Randomly cut springs in a harmonic breathing kagome lattice: the zero-point energy

Atoms of mass 1 on the infinite breathing kagome lattice (up and down triangles share corners) have one displacement x each. A site has 2 up bonds and 2 down bonds. A bond costs ½K(x_i − x_j)², with K = 1 (up) and 3 (down). Independently, with probability 1/2, each down bond is removed.
Bound the quantum ground-state energy per atom, e, with ħ = 1.

Bounds and ranges, including those in percent, are rounded outwards (lower ends down, upper ends up). Gaps and other percentages come from the printed bounds.

Let ξ = 1 or 0 be the factor on a down bond's stiffness, so that ξ_k = ⟨ξᵏ⟩ = 1/2 for every k ≥ 1. With D the force-constant matrix in mass-weighted coordinates, e = ½ tr √D per atom. This is 1.32547 to 1.32551 if every ξ = 1, and 0.57735 to 0.57736 if every ξ = 0. It is jointly concave in the ξ's and, as a trace norm, jointly convex in their square roots. By Jensen's inequality, the uniform crystal with ξ = 1/2 gives e ≤ 1.064, and that with ξ = 1/4 = ⟨√ξ⟩² gives e ≥ 0.890. Raising one ξ lowers D^(−1/2), and with it the slope of e in any other, so e is also concave in the probability. Two pure domains thus give e ≥ 1/2 × 1.32547 + 1/2 × 0.57735 ≥ 0.951.

At most μ₀ = 1 mode per atom can have ω > 0. The moments μ_k = tr Dᵏ per atom are sums over closed walks on the springs. Staying on one has the weight K(1/m_i + 1/m_j), and stepping to another at the same atom ±K/m. Using one down bond j times brings a factor ξ_j:
μ₁ = 2 + 6ξ₁ = 5
μ₂ = 6 + 24ξ₁ + 36ξ₂ + 18ξ₁² = 81/2
μ₃ = 18 + 108ξ₁ + 216ξ₂ + 108ξ₁² + 216ξ₃ + 324ξ₁ξ₂ − 54ξ₁³ = 1557/4
μ₄ = 54 + 432ξ₁ + 1152ξ₂ + 720ξ₁² + 1728ξ₃ + 2592ξ₁ξ₂ − 432ξ₁³ + 1296ξ₄ + 2592ξ₁ξ₃ + 1458ξ₂² − 972ξ₁²ξ₂ = 4023

Now 2e sums ω over the modes, and μ_k sums ω²ᵏ. By Hölder's inequality, e ≤ ½√(μ₀μ₁) ≤ 1.1181 and e ≥ ½√(μ₁³/μ₂) ≥ 0.8784. Polynomials that are nonnegative for ω ≥ 0 and have no odd power beyond ω, summed over the modes, do better:
(ω − 1.5)²(ω − 3)²(ω² + 9ω + 24.75) = ω⁶ − 27ω⁴ + 379.6875ω² − 820.125ω + 501.1875 ≥ 0, so 1640.25e ≤ 501.1875μ₀ + 379.6875μ₁ − 27μ₂ + μ₃, or e ≤ 1.0337.
ω(ω − 2)²(ω − 3.5)²(596ω³ + 6556ω² + 25589ω + 37268) = 596ω⁸ − 20154ω⁶ + 246757.25ω⁴ − 1615775ω² + 1826132ω ≥ 0, so 3652264e ≥ 1615775μ₁ − 246757.25μ₂ + 20154μ₃ − 596μ₄, or e ≥ 0.9671.

Such polynomials with n double roots need the moments up to μ_2n, and the best roots are Gauss nodes. The moments are exact, from an expansion in the fluctuations of ξ with the listed number of terms.
n | μ_2n/μ_(2n−1) | terms | e ≥ | e ≤ | gap/upper bound | seconds from n − 1 to n
2 | 10.3 | 40 | 0.973 | 1.032 | 5.7% | 0.003
3 | 10.9 | 170 | 0.9929 | 1.0197 | 2.6% | 0.004
4 | 11.2 | 648 | 1.0000 | 1.0148 | 1.5% | 0.007
5 | 11.3 | 2430 | 1.0038 | 1.0130 | 0.91% | 0.01
6 | 11.4 | 8778 | 1.0061 | 1.0122 | 0.60% | 0.05
8 | 11.5 | 112343 | 1.0081 | 1.0112 | 0.31% | 0.8
10 | 11.6 | 1383776 | 1.00891 | 1.01077 | 0.18% | 11
In all, 1.00891 ≤ e ≤ 1.01077.

The random mixture lies 6.0% to 6.3% above two pure domains. At other probabilities, with n = 9:
probability | μ₁ | μ₂ | e ≥ | e ≤ | excess over domains
0.1 | 7.4 | 74.58 | 1.26801 | 1.26874 | 1.38% to 1.45%
0.25 | 6.5 | 61.125 | 1.17695 | 1.17792 | 3.37% to 3.47%
0.75 | 3.5 | 22.125 | 0.8112 | 0.8180 | 6.1% to 7.1%
0.9 | 2.6 | 12.18 | 0.6750 | 0.6811 | 3.4% to 4.5%